Two-electron density-matrix bounds for PSe at 4.1 Å, (11e, 8o)

The bond is stretched from 2.04 to 4.1 Å. H is the Coulomb Hamiltonian of 11 electrons in the 8 natural orbitals of a ²B₁ CASSCF/def2-SVP solution, with 19 inner orbitals (10 a₁, 1 a₂, 4 b₁, 4 b₂) kept full. This finite model is defined by its integrals in double precision, and its lower bounds say nothing about the continuum.

Orbitals (C2v labels; main atomic weights):
1 (b₁): Se 4pπ
2 (a₁): mainly s (σ); Se 4s 71%, P 3s 26%
3 (a₁): mainly s (σ); P 3s 68%, Se 4s 28%
4 (a₁): σ; Se 4p 51%, P 3p 49%
5 (b₂): π; Se 4p 50%, P 3p 50%
6 (b₁): P 3pπ
7 (b₂): π*; P 3p 50%, Se 4p 50%
8 (a₁): σ*; P 3p 51%, Se 4p 49%

The determinant Φ with occupations |22222100⟩ and unpaired spins up lies at −2739.8228 hartree. E is H's lowest doublet eigenvalue, in millihartree (mEh) from there, and −E will be called the correlation energy. How closely does each positivity condition bound E, and what does it forbid?

Energy bounds are rounded outwards (lower ones down, upper ones up). The gaps and percentages that follow come from the printed numbers, and are rounded down where marked ≥.

⟨H⟩ is linear in the one- and two-electron density matrices (the moments), so its minimum under conditions that every state obeys is a lower bound, here certified in interval arithmetic. The minimizing moments are called the optimum. With annihilators a, occupations n = a†a and their total N, ⟨B†B⟩ ≥ 0 for any linear combination B of monomials aa (D), a†a† (Q) or a†a (G). For aaa (T1) or a†aa (T2), the three-electron terms cancel in ⟨B†B + BB†⟩ ≥ 0. With S_z = S = 1/2, the sum rules are ⟨X(N↑ − 6)⟩ = ⟨X(N↓ − 5)⟩ = ⟨XS₊⟩ = 0 for X = 1 or a†a. They fix 15 ↑↑, 30 ↑↓ and 10 ↓↓ electron pairs, and 1, 6 and 3 hole pairs. The 876 distinct moments fill blocks of these sizes.
operators | A₁ | A₂ | B₁ | B₂
D, Q, ΔS_z = 0 | 24 | 8 | 16 | 16
D, Q, ΔS_z = ±1 | 8 | 4 | 8 | 8
G, ΔS_z = 0 | 48 | 16 | 32 | 32
G, ΔS_z = ±1 | 24 | 8 | 16 | 16
T1, ΔS_z = ±1/2 | 64 | 48 | 56 | 56
T1, ΔS_z = ±3/2 | 12 | 16 | 14 | 14
T2, ΔS_z = ±1/2 | 224 | 144 | 184 | 184
T2, ΔS_z = ±3/2 | 64 | 48 | 56 | 56

H couples Φ by V = 238 mEh to a function with occupations |22211111⟩ that lies Δ = 339 above it, so those two alone reach about Δ/2 − √(V² + Δ²/4) = −123. Full CI (252 ²B₁ functions) gives a state Ψ with the leading weights |22222100⟩ 0.169, |22211111⟩ 0.157, |22220120⟩ 0.154, |22221110⟩ 0.107, |22202102⟩ 0.100, |22200122⟩ 0.094 and occupations 2.000, 2.000, 2.000, 1.172, 1.028, 1.000, 0.972, 0.829. With such a weight, Φ may lie well above the Hartree–Fock determinant, which would make relative gaps look smaller. Ψ proves E ≤ −301.9375 and is numerically exact, so a lower bound's gap to that is its own slack. Among cheaper upper bounds, CISD (57 functions) gives −245, CISDT (152 functions) gives −277 and CISDTQ (234 functions) gives −301.9358, with excitations counted by orbital occupations.

In the ladder, Pauli caps each spin orbital at one electron. An eigenvalue is the least value of a condition's mean square over B with coefficients of norm 1, and the last column has those below −10⁻⁵ of the next two conditions, at each optimum.
conditions | E ≥ | gap | gap over −E | seconds | eigenvalues
D | −10178 | 9876.0625 | 3271% | 0.3 | Q −4.5, G −25
D+Pauli | −6866 | 6564.0625 | 2174% | 0.3 | Q −1.0, G −8.2
DQ | −1070 | 768.0625 | 254% | 0.4 | G −1.5, T1 −0.50
DG | −400.0 | 98.0625 | 32% | 0.5 | Q −0.24, T1 −0.10
DQG | −302.735 | 0.7975 | 0.26% | 0.7 | T1 −0.054, T2 −0.10
DQG+T1 | −302.176 | 0.2385 | 0.079% | 1.1 | T2 −0.0047
DQG+T2 | −301.9487 | 0.0112 | 0.0037% | 7.7 | –
DQG+T1+T2 | −301.9487 | 0.0112 | 0.0037% | 10 | –

D alone lets orbital 3 [mainly s (σ)] hold 5.40 electrons, and Pauli closes 34% of the D gap.

The D+Pauli optimum violates Q, for example on orbitals 2 [mainly s (σ)] and 7 [π*]. For B = a†₂↑a†₇↑, B†B = (1−n₂↑)(1−n₇↑) = 1 − n₂↑ − n₇↑ + n₂↑n₇↑ has the rounded mean 0.000 in Ψ, but −0.976 in that optimum. In all, Q closes 88% of the D+Pauli gap. Imposing this inequality alone gives E ≥ −6857, or 0.2% of the gain from Q. All of Q on these 2 orbitals gives E ≥ −6837, or 0.5% of that gain.

The DQ optimum violates G, for example on orbitals 5 [π], 6 [P 3pπ] and 7 [π*]. Take B₁ = a†₆↑a₅↓ and B₂ = a†₆↑a₇↓.
rounded mean of | Ψ | DQ
B₁†B₁ = n₅↓(1−n₆↑) = n₅↓ − n₅↓n₆↑ | 0.054 | 0.017
B₂†B₂ = (1−n₆↑)n₇↓ = n₇↓ − n₆↑n₇↓ | 0.049 | −0.001
B₁†B₂ = (1 − n₆↑)a†₅↓a₇↓ | 0.001 | −0.488
The last column's −0.001 for B₂ is already impossible, and the cross term makes it worse. For B = B₁ + B₂, ⟨B†B⟩ = 0.017 − 0.001 − 2×0.488 = −0.960, against 0.105 in Ψ. In all, G closes 99.9% of the DQ gap. Imposing this 2×2 block alone gains next to nothing. All of G on these 3 orbitals gives E ≥ −1068, or 0.3% of the gain from G.

The DG optimum violates Q, for example on orbital 1 [Se 4pπ]. For B = a†₁↑a†₁↓, B†B = (1−n₁↑)(1−n₁↓) = 1 − n₁↑ − n₁↓ + n₁↑n₁↓ has the rounded mean 0.000 in Ψ, but −0.108 in that optimum. In all, Q closes 99.2% of the DG gap. Imposing this inequality alone gives E ≥ −393.5, or 6.7% of the gain from Q.

The DQG optimum violates T1, for example on orbitals 4 [σ], 5 [π], 7 [π*] and 8 [σ*]. Take B₁ = a₇↑a₄↓a₄↑ and B₂ = a₈↓a₅↑a₄↑ (braces are anticommutators).
rounded mean of | Ψ | DQG
{B₁†, B₁} = n₄↑n₄↓n₇↑ + (1−n₄↑)(1−n₄↓)(1−n₇↑) = 1 − n₄↑ − n₄↓ − n₇↑ + n₄↑n₄↓ + n₄↑n₇↑ + n₄↓n₇↑ | 0.354 | 0.468
{B₂†, B₂} = n₄↑n₅↑n₈↓ + (1−n₄↑)(1−n₅↑)(1−n₈↓) | 0.051 | 0.014
{B₁†, B₂} = [n₄↑ + (1−n₄↑)]a†₄↓a†₇↑a₈↓a₅↑ = a†₄↓a†₇↑a₈↓a₅↑ | −0.107 | −0.150
In the last column the cross term's size exceeds the Cauchy–Schwarz limit √(0.468×0.014) = 0.081. For B = B₁ + 3B₂, ⟨B†B + BB†⟩ = 0.468 + 9×0.014 − 6×0.150 = −0.306, against 0.171 in Ψ. In all, T1 closes 70% of the DQG gap. Imposing this 2×2 block alone gives E ≥ −302.726, or 1.6% of the gain from T1. All of T1 on these 4 orbitals gives E ≥ −302.434, or 54% of that gain.

The DQG optimum violates T2, for example on orbitals 4 [σ], 5 [π], 7 [π*] and 8 [σ*]. Take B₁ = a†₅↑a₄↓a₄↑ and B₂ = a†₇↑a₈↓a₄↑.
rounded mean of | Ψ | DQG
{B₁†, B₁} = n₄↑n₄↓(1−n₅↑) + (1−n₄↑)(1−n₄↓)n₅↑ = n₅↑ + n₄↑n₄↓ − n₄↑n₅↑ − n₄↓n₅↑ | 0.326 | 0.436
{B₂†, B₂} = n₄↑(1−n₇↑)n₈↓ + (1−n₄↑)n₇↑(1−n₈↓) | 0.051 | 0.017
{B₁†, B₂} = [n₄↑ + (1−n₄↑)]a†₄↓a†₇↑a₈↓a₅↑ = a†₄↓a†₇↑a₈↓a₅↑ | −0.107 | −0.150
In the last column the cross term's size exceeds the Cauchy–Schwarz limit √(0.436×0.017) = 0.086. For B = B₁ + 2B₂, ⟨B†B + BB†⟩ = 0.436 + 4×0.017 − 4×0.150 = −0.096, against 0.102 in Ψ. In all, T2 closes 99% of the DQG gap. Imposing this 2×2 block alone gives E ≥ −302.727, or 1.0% of the gain from T2. All of T2 on these 4 orbitals gives E ≥ −302.346, or 49% of that gain.

The DQG+T1 optimum violates T2, for example on orbitals 1 [Se 4pπ], 4 [σ], 6 [P 3pπ] and 8 [σ*]. Take B₁ = a†₈↓a₆↑a₁↓ and B₂ = a†₄↓a₆↓a₆↑.
rounded mean of | Ψ | DQG+T1
{B₁†, B₁} = n₁↓n₆↑(1−n₈↓) + (1−n₁↓)(1−n₆↑)n₈↓ = n₈↓ + n₁↓n₆↑ − n₁↓n₈↓ − n₆↑n₈↓ | 0.46226 | 0.46464
{B₂†, B₂} = (1−n₄↓)n₆↑n₆↓ + n₄↓(1−n₆↑)(1−n₆↓) | 0.00001 | −0.00003
{B₁†, B₂} = [n₆↑ + (1−n₆↑)]a†₁↓a†₄↓a₈↓a₆↓ = a†₁↓a†₄↓a₈↓a₆↓ | −0.00065 | −0.00875
The last column's −0.00003 for B₂ is already impossible, and the cross term makes it worse. For B = B₁ + 32B₂, ⟨B†B + BB†⟩ = 0.46464 − 1024×0.00003 − 64×0.00875 = −0.12608, against 0.43090 in Ψ. In all, T2 closes 95% of the DQG+T1 gap. Imposing this 2×2 block alone gains next to nothing. All of T2 on these 4 orbitals gains next to nothing.

The optima's moments, here and above, are uncertified. In this selection, n with no arrow counts both spins, and S is an orbital's spin.
rounded mean of | Ψ | DQG+T1+T2 | DQG+T1 | DQG | DQ
n₁ | 2.000 | 1.999 | 1.997 | 1.989 | 1.483
n₂ | 2.000 | 2.000 | 2.000 | 2.000 | 1.999
n₃ | 2.000 | 2.000 | 1.999 | 1.999 | 1.996
n₄ | 1.172 | 1.172 | 1.180 | 1.210 | 1.263
n₅ | 1.028 | 1.029 | 1.036 | 1.046 | 1.009
n₆ | 1.000 | 1.000 | 1.000 | 1.000 | 1.004
n₇ | 0.972 | 0.971 | 0.966 | 0.958 | 1.003
n₈ | 0.829 | 0.828 | 0.823 | 0.799 | 1.242
a†₇↑a†₇↓a₅↓a₅↑ | −0.335 | −0.335 | −0.334 | −0.340 | 0.000
a†₈↑a†₈↓a₄↓a₄↑ | −0.333 | −0.334 | −0.336 | −0.394 | 0.000
a†₈↑a†₈↓a₃↓a₃↑ | −0.008 | −0.008 | −0.010 | −0.012 | 0.000
S₅·S₆ | −0.085 | −0.085 | −0.084 | −0.136 | −0.314
S₆·S₇ | −0.085 | −0.085 | −0.087 | −0.143 | −0.302

So −301.9487 ≤ E ≤ −301.9375. CISD provably holds at least 245/302.735 ≥ 80.9% of the correlation energy by DQG, and 245/301.9487 ≥ 81.1% by DQG+T1+T2.